Temple and Lehmann bounds for a spiked oscillator in the d wave

In the continuum in three dimensions, H = −∇² + V(r) (ħ = 1, mass ½), with V(r) = r² + 10/r^(5/2). Bound the lowest level E with ℓ = 2, using N-term polynomials in r times r³ e^(−1.5r) or in r² times r³ e^(−0.35r²) as reduced radial functions. Errors are relative to the kinetic energy.

Bounds are rounded outwards (lower ones down, upper ones up), and Temple's parameter ρ is rounded down. Errors and the gap come from the printed numbers.

Temple's bound, E ≥ ⟨H⟩ − σ²/(ρ − ⟨H⟩) with σ² = ⟨H²⟩ − ⟨H⟩², follows from (H − E)(H − ρ) ≥ 0. It needs a ρ above ⟨H⟩ and no higher than the rest of this sector's spectrum. Interval arithmetic shows V + 6/r² ≥ 123.9127 + 0.1604761404/sinh²(0.097r) − 125.51606 sech²(0.097r). That Pöschl–Teller potential, a constant plus α²s(s − 1)/sinh²(αr) − α²b(b + 1) sech²(αr) with α = 0.097, s = 4.66 and b = 115, adds −α²(b − s − 2n)² to that constant for n nodes. It therefore has its second level at 123.9127 − (0.097·108.34)² ≈ 13.474, so take ρ = 13.4. For reference, node counting gives 9.403138 < E < 9.403139, with a kinetic energy near 2.61. The tables give the N-term Ritz upper bound, that state's variance and Temple bound, and Lehmann's lower bound. Brackets give errors from the middle of the node count's interval.

For u = r³ e^(−1.5r), Hu/u = 10/r^(5/2) + 9/r − 2.25 + r². ⟨1/r^(5/2)⟩ = 21√3 √π/256 ≈ 0.251834, ⟨1/r⟩ = 1/2 = 0.5 and ⟨r²⟩ = 56/9 ≈ 6.22222, so ⟨H⟩ ≈ 10.9906. The square is 100/r⁵ + 180/r^(7/2) − 45/r^(5/2) + 81/r² − 40.5/r + 20/√r + 5.0625 + 18r − 4.5r² + r⁴, so ⟨H²⟩ ≈ 33.7500 + 38.8544 − 11.3325 + 24.3000 − 20.2500 + 13.8509 + 5.0625 + 42.0000 − 28.0000 + 62.2222 ≈ 160.4575 and σ² ≈ 39.66. Temple subtracts 39.66/2.409 ≈ 16.46.
With u normalized and ru added, the matrices of 1, H and H² are S ≈ [[1, 2.33333], [2.33333, 6.22222]], H ≈ [[10.9906, 26.1942], [26.1942, 77.1477]] and G ≈ [[160.458, 345.372], [345.372, 1148.03]]. From the unrounded entries, Ritz's equation is λ² − 29.9493λ + 207.979 ≈ 0. Lehmann's bound, the best Temple bound in the span, is the root below ρ of det(G − ρH − λ(H − ρS)), here λ² − 38.6716λ − 137.564 ≈ 0.
N | Ritz | its σ² | its Temple bound | Lehmann
1 | 10.991 (61%) | 39.7 | −5.5 (571%) | −5.5 (571%)
2 | 10.943 (59%) | 48.0 | −8.6 (690%) | −3.3 (487%)
3 | 10.07 (26%) | 11.2 | 6.70 (104%) | 7.79 (62%)
4 | 9.61 (7.9%) | 11.6 | 6.54 (110%) | 8.64 (29%)
6 | 9.5285 (4.8%) | 6.731 | 7.78 (62%) | 9.09 (12%)
8 | 9.421 (0.68%) | 2.86 | 8.70 (27%) | 9.317 (3.3%)
At N = 8 (0.1 s), the Ritz state's innermost 1% of probability carries 89% of σ², and its outermost 1% carries 7%.

For u = r³ e^(−0.35r²), Hu/u = 10/r^(5/2) + 4.9 + 0.51r². ⟨1/r^(5/2)⟩ ≈ 0.21828678 and ⟨r²⟩ = 5, so ⟨H⟩ ≈ 9.6328678. The square is 100/r⁵ + 98/r^(5/2) + 10.2/√r + 24.01 + 4.998r² + 0.2601r⁴, so ⟨H²⟩ ≈ 12.33584 + 21.39210 + 7.15669 + 24.01000 + 24.99000 + 8.36036 ≈ 98.24499 and σ² ≈ 5.45285. Temple subtracts 5.45285/3.76713 ≈ 1.447.
Adding r²u gives S ≈ [[1, 5], [5, 32.1429]], H ≈ [[9.63287, 47.9092], [47.9092, 338.877]] and G ≈ [[98.245, 465.285], [465.285, 3715.55]]. From the unrounded entries, Ritz's equation is λ² − 23.7178λ + 135.669 ≈ 0. Lehmann's is λ² − 43.5478λ + 312.031 ≈ 0.
N | Ritz | its σ² | its Temple bound | Lehmann
1 | 9.64 (9.1%) | 5.453 | 8.18 (47%) | 8.18 (47%)
2 | 9.64 (9.1%) | 5.13 | 8.27 (43%) | 9.04 (14%)
3 | 9.497 (3.6%) | 2.15 | 8.94 (18%) | 9.370 (1.3%)
4 | 9.431 (1.1%) | 0.765 | 9.23 (6.6%) | 9.3940 (0.35%)
6 | 9.4058 (0.10%) | 0.109 | 9.378 (0.96%) | 9.3979 (0.20%)
8 | 9.40358 (0.017%) | 0.0236 | 9.3976 (0.21%) | 9.4005 (0.10%)
At N = 8 (0.1 s), the Ritz state's innermost 1% of probability carries 70% of σ², and its outermost 1% carries 13%. The node count's ρ = 13.51 would take Lehmann's bound to 9.40260 (0.021%).

With ρ = 13.4, the tables give at best 9.4005 ≤ E ≤ 9.40358, a gap of 0.12%.